XY network of six spins with a staggered mode

With Pauli matrices X, Y, Z, and no cut-off on the quanta, whose energy is the unit,
H = h + a†a + gV(a + a†), g = 0.3,
h = −0.25(X₁X₂ + Y₁Y₂ + X₁X₅ + Y₁Y₅ + X₁X₆ + Y₁Y₆ + X₂X₃ + Y₂Y₃ + X₂X₅ + Y₂Y₅ + X₂X₆ + Y₂Y₆ + X₃X₄ + Y₃Y₄ + X₃X₅ + Y₃Y₅ + X₃X₆ + Y₃Y₆ + X₄X₅ + Y₄Y₅ + X₄X₆ + Y₄Y₆),
V = Z₁ − Z₂ + Z₃ + Z₄ − Z₅ − Z₆.
Enclose the lowest energy E.

Bounds are rounded outwards (lower ones down, upper ones up). Gaps come from the printed numbers.

h has the lowest level −3.359. With |A|² = A†A, dropping |a + gV|² leaves h − 0.09V² ≥ −4.551, where
V² = 6 − 2(Z₁Z₂ − Z₁Z₃ − Z₁Z₄ + Z₁Z₅ + Z₁Z₆ + Z₂Z₃ + Z₂Z₄ − Z₂Z₅ − Z₂Z₆ − Z₃Z₄ + Z₃Z₅ + Z₃Z₆ + Z₄Z₅ + Z₄Z₆ − Z₅Z₆).
The bound ignores the commutators
C = [h, V] = −i(X₁Y₂ − Y₁X₂ + X₁Y₅ − Y₁X₅ + X₁Y₆ − Y₁X₆ − X₂Y₃ + Y₂X₃ + X₃Y₅ − Y₃X₅ + X₃Y₆ − Y₃X₆ + X₄Y₅ − Y₄X₅ + X₄Y₆ − Y₄X₆),
D = [V, C] = 4(X₁X₂ + Y₁Y₂ + X₁X₅ + Y₁Y₅ + X₁X₆ + Y₁Y₆ + X₂X₃ + Y₂Y₃ + X₃X₅ + Y₃Y₅ + X₃X₆ + Y₃Y₆ + X₄X₅ + Y₄Y₅ + X₄X₆ + Y₄Y₆),
C†C = 16 − 2(Z₁Z₂ + Z₁Z₅ + Z₁Z₆ + Z₂Z₃ + Z₃Z₅ + Z₃Z₆ + Z₄Z₅ + Z₄Z₆) + 6(X₁X₃ + Y₁Y₃ + X₅X₆ + Y₅Y₆) + 4(X₁X₄ + Y₁Y₄ + X₂X₅ + Y₂Y₅ + X₂X₆ + Y₂Y₆ + X₃X₄ + Y₃Y₄) − 2(X₁X₂Y₃Y₅ + X₁Y₂Y₃X₅ + Y₁X₂X₃Y₅ + Y₁Y₂X₃X₅ + X₁X₂Y₃Y₆ + X₁Y₂Y₃X₆ + Y₁X₂X₃Y₆ + Y₁Y₂X₃X₆ − X₁Y₂X₄Y₅ + X₁Y₂Y₄X₅ + Y₁X₂X₄Y₅ − Y₁X₂Y₄X₅ − X₁Y₂X₄Y₆ + X₁Y₂Y₄X₆ + Y₁X₂X₄Y₆ − Y₁X₂Y₄X₆ + X₁Y₃X₅Y₆ + X₁Y₃Y₅X₆ + Y₁X₃X₅Y₆ + Y₁X₃Y₅X₆ + X₁Y₄X₅Y₆ + X₁Y₄Y₅X₆ + Y₁X₄X₅Y₆ + Y₁X₄Y₅X₆ + X₂Y₃X₄Y₅ − X₂Y₃Y₄X₅ − Y₂X₃X₄Y₅ + Y₂X₃Y₄X₅ + X₂Y₃X₄Y₆ − X₂Y₃Y₄X₆ − Y₂X₃X₄Y₆ + Y₂X₃Y₄X₆ + X₃Y₄X₅Y₆ + X₃Y₄Y₅X₆ + Y₃X₄X₅Y₆ + Y₃X₄Y₅X₆) + 4(X₁Y₂X₃Y₅ + Y₁X₂Y₃X₅ + X₁Y₂X₃Y₆ + Y₁X₂Y₃X₆ + X₁X₃Y₅Y₆ + Y₁Y₃X₅X₆ + X₁X₄Y₅Y₆ + Y₁Y₄X₅X₆ + X₃X₄Y₅Y₆ + Y₃Y₄X₅X₆).

Eigenstates have ⟨[H, Va]⟩ = ⟨(C − V)a − gV²⟩ = 0. Adding cg times this and its adjoint turns the square into |a + g(1 − c)V − gcC|², and leaves h − g²[(1 + c²)V² − c(1 − c)D + c²C†C]. Its lowest level, a lower bound on E for any c, is at least −4.234 at c = 0.15, −4.199 at 0.2, −4.198 at 0.25, −4.255 at 0.3 and −4.824 at 0.4 (near the best of eleven values tried, 30 ms in all). For c = 0.25 the operator is
h − 0.095625V² + 0.016875D − 0.005625C†C.

The adiabatic bound works with the coordinate q = (a + a†)/2 instead. The zero-point energy of an oscillator of frequency κ gives a†a ≥ (1 − κ²)q² − (1 − κ)/2, and what is left can be minimized at each q. The lowest level of h + 0.6qV is concave in q, so it lies above its chords, and its slope is at most 3.6 in size. At q = 0, ±0.4, …, ±2.4 it is at least −3.36, −3.567, −4.198, −5.189, −6.387, −7.686, −9.036. With κ = 0.1 the worst piece is −1.595 − 2.995q + 0.99q² − 0.45, at q ≈ 1.513, so E ≥ −4.311. A finer and wider grid gives −4.303 at κ = 0.1, and a coherent state at q = 1.6 gives E ≤ −3.826.

Ritz gives −3.591 with 1 quantum, −3.706 with 2, −3.858 with 4 and −3.9550 with 8. From below, E ≥ x if every 64×64 pivot Fₙ = h + n − x − (n + 1)g²VFₙ₊₁⁻¹V is positive, where a completed square shows Fₙ ≥ n/2 for large n. With that and Ritz at 26 quanta, E is in [−3.9592431, −3.9592430] (0.2 s). Relative to the shift from h's level (≈ 0.600) the gaps are 99% (square), 40% (commutator) and 57% (adiabatic).

uncertified means | h | V² | D | C†C
lowest level at c = 0 | −2.71 | 20.49 | 35.47 | 17.94
at c = 0.25 | −2.27 | 24.79 | 30.73 | 13.51
Ritz state, with ⟨a†a⟩ ≈ 1.7 | −1.93 | 24.74 | 25.27 | 35.35

As g varies, with the lower bounds on the left:
g | square | commutator (c) | adiabatic (κ) | E | coherent state
0.075 | −3.407 | −3.384 (0.2) | −3.385 (0.95) | [−3.374, −3.373] | −3.359
0.15 | −3.564 | −3.467 (0.2) | −3.452 (0.82) | [−3.422, −3.421] | −3.359
0.225 | −3.890 | −3.656 (0.25) | −3.610 (0.5) | [−3.534, −3.533] | −3.359
0.3 | −4.551 | −4.198 (0.25) | −4.303 (0.1) | [−3.960, −3.959] | −3.826
0.45 | −7.742 | −7.614 (0.1) | −8.008 (0.05) | [−7.524, −7.523] | −7.512
0.6 | −13.175 | −13.124 (0.05) | −13.582 (0) | [−13.084, −13.083] | −13.074